Closed-walk bounds for the Γ-matrix Kitaev model on a bond-depleted simple cubic lattice, K = (1, 1, 1)

Spins 3/2, each with five anticommuting Hermitian matrices Γ that square to 1, sit on an infinite simple cubic lattice with 4/9 of its bonds removed. Its 3D cell has six sites (A1 to A4, B1, B2), and A3(1,0,0) is A3 shifted by (1,0,0) cells. Each cell's ten bonds form three symmetry classes:
class 1, K₁ = 1: A1–A3, A1–A3(1,0,0), A2–A4, A2–A4(1,0,0) (making chains)
class 2, K₂ = 1: A1–B2, A2–B1, A3–B1(−1,0,−1), A4–B2(0,1,1) (making three-site paths)
class 3, K₃ = 1: A1–A2, A3–A4 (making dimers)
A site uses a different Γ for each of its bonds in H = Σ K ΓᵢΓⱼ. Bound the ground-state energy per site, e, without assuming a flux sector.

Bounds are rounded outwards (lower ones down, upper ones up), and any percentage after “over” down. Gaps come from the printed bounds.

Kitaev's mapping turns H into free Majorana fermions with conserved bond signs uᵢⱼ = −uⱼᵢ = ±1. For the best signs, e = −⟨|ε|⟩/2, averaged over the eigenvalues ε of Mᵢⱼ = iKuᵢⱼ. Row sums show |ε| ≤ 4. The moments μₙ = ⟨εⁿ⟩ count closed walks, and odd loops cancel against their reverses. Let w₁, w₂, w₃, w₄ be the mean product of iu around these loops, from −1 (π flux) to 1:
w₁: A1–A2–A4–A3, two squares a cell
w₂: A1–A3–A4–A2–A4(1,0,0)–A3(1,0,0), two hexagons a cell
w₃: A1–A3–A4–A2–A4(1,0,0)–A2(1,0,0)–A1(1,0,0)–A3(1,0,0), two octagons a cell
w₄: A1–A3–B1(−1,0,−1)–A2(−1,0,−1)–A4(0,0,−1)–A2(0,0,−1)–B1(0,0,−1)–A3(1,0,0), two octagons a cell
With ΣK² = 4 at A1 and 2 at B1,
  μ₂ = 10/3
  μ₄ = 62/3 + (8/3)w₁
  μ₆ = 460/3 + 48w₁ + 4w₂
  μ₈ = 3718/3 + (1888/3)w₁ + (304/3)w₂ + (16/3)w₃ + (16/3)w₄

Cauchy–Schwarz gives e ≥ −√μ₂/2 ≥ −0.9129. An even polynomial that touches t = |ε| from above at 3/2 and 5/2 uses more:
  17775 + 15244t² − 1328t⁴ + 64t⁶ − 30720t = (2t − 3)²(2t − 5)²(79 + 32t + 4t²) ≥ 0.
Averaging gives 30720⟨|ε|⟩ ≤ 152869/3 − (1408/3)w₁ + 256w₂, which is at most 155045/3, at w₁ = −1 and w₂ = 1. So e ≥ −31009/36864 > −0.8412.

For a trial sector, take u = 1 along each bond as listed, but −1 on A2–A4(1,0,0), A3–A4, A1(0,0,1)–A3(0,0,1) and A4(0,0,1)–B2(0,1,2), repeated by (1,1,0), (1,−1,0) and (0,1,1). Then w₁ = −1, w₂ = 1, w₃ = −1 and w₄ = −1, and this sector has μ₄ = 18 and μ₆ = 328/3. Hölder's inequality gives e ≤ −√(μ₂³/μ₄)/2 ≤ −0.7172, and polynomials under |ε| of degree 8, 12, 16 and 32 give −0.7702, −0.7867, −0.8019 and −0.8083. An uncertified band sum is −0.8092.

Any even polynomial above |ε| on [0, 4] bounds e from below once every loop is given its worst flux. A linear program picks one of each degree, and Sturm's theorem checks it. The last two columns describe the uncertified optimum, and like the gap they use the loop relations.
degree | loop types | e ≥ | with loop relations | relative gap to −0.8083 | touches at t | w₁, w₂, w₃, w₄
2 | 0 | −0.9129 | −0.9129 | 13% | 1.8 | –
4 | 1 | −0.8831 | −0.8831 | 9.3% | 1.7, 4.0 | −1
6 | 2 | −0.8314 | −0.8314 | 2.9% | 1.0, 2.6 | −0.82, 1
8 | 4 | −0.8271 | −0.8271 | 2.3% | 0.9, 2.5, 4.0 | −1, 1, −1, −1
10 | 8 | −0.8210 | −0.8169 | 1.1% | 0.7, 2.1, 2.8 | −0.88, 1, −0.88, −0.88
12 | 22 | −0.8201 | −0.8139 | 0.69% | 0.7, 2.0, 2.7, 4.0 | −0.88, 1, −0.88, −1.00
14 | 60 | −0.8196 | −0.8112 | 0.36% | 0.6, 1.7, 2.6, 3.0 | −0.99, 1, −0.99, −0.99
16 | 203 | −0.8196 | −0.8109 | 0.32% | 0.5, 1.7, 2.5, 2.8, 4.0 | −0.99, 1, −0.99, −0.99
Loops of types 1 and 2 merge into one of type 3, whose sign is their product. That relation requires −w₁ + w₂ + w₃ ≤ 1. Without the relations, the optimum at degree 12 has w₁ = −1, w₂ = 1 and w₃ = 1, which makes the left side 3.

The best lower bound is the table's entry for degree 16 with loop relations, from a separate polynomial that isn't printed. So −0.8109 ≤ e ≤ −0.8083. At degree 16 with the loop relations, w₁ ≥ −0.7 would force e ≥ −0.8081, so over 85% of those squares have π flux; and w₂ ≤ 0.52 would force e ≥ −0.8081, so over 76% of those hexagons have zero flux; and w₃ ≥ −0.29 would force e ≥ −0.8081, so over 64% of those octagons have π flux. Only w₁, w₂ and w₃ were tested in this way.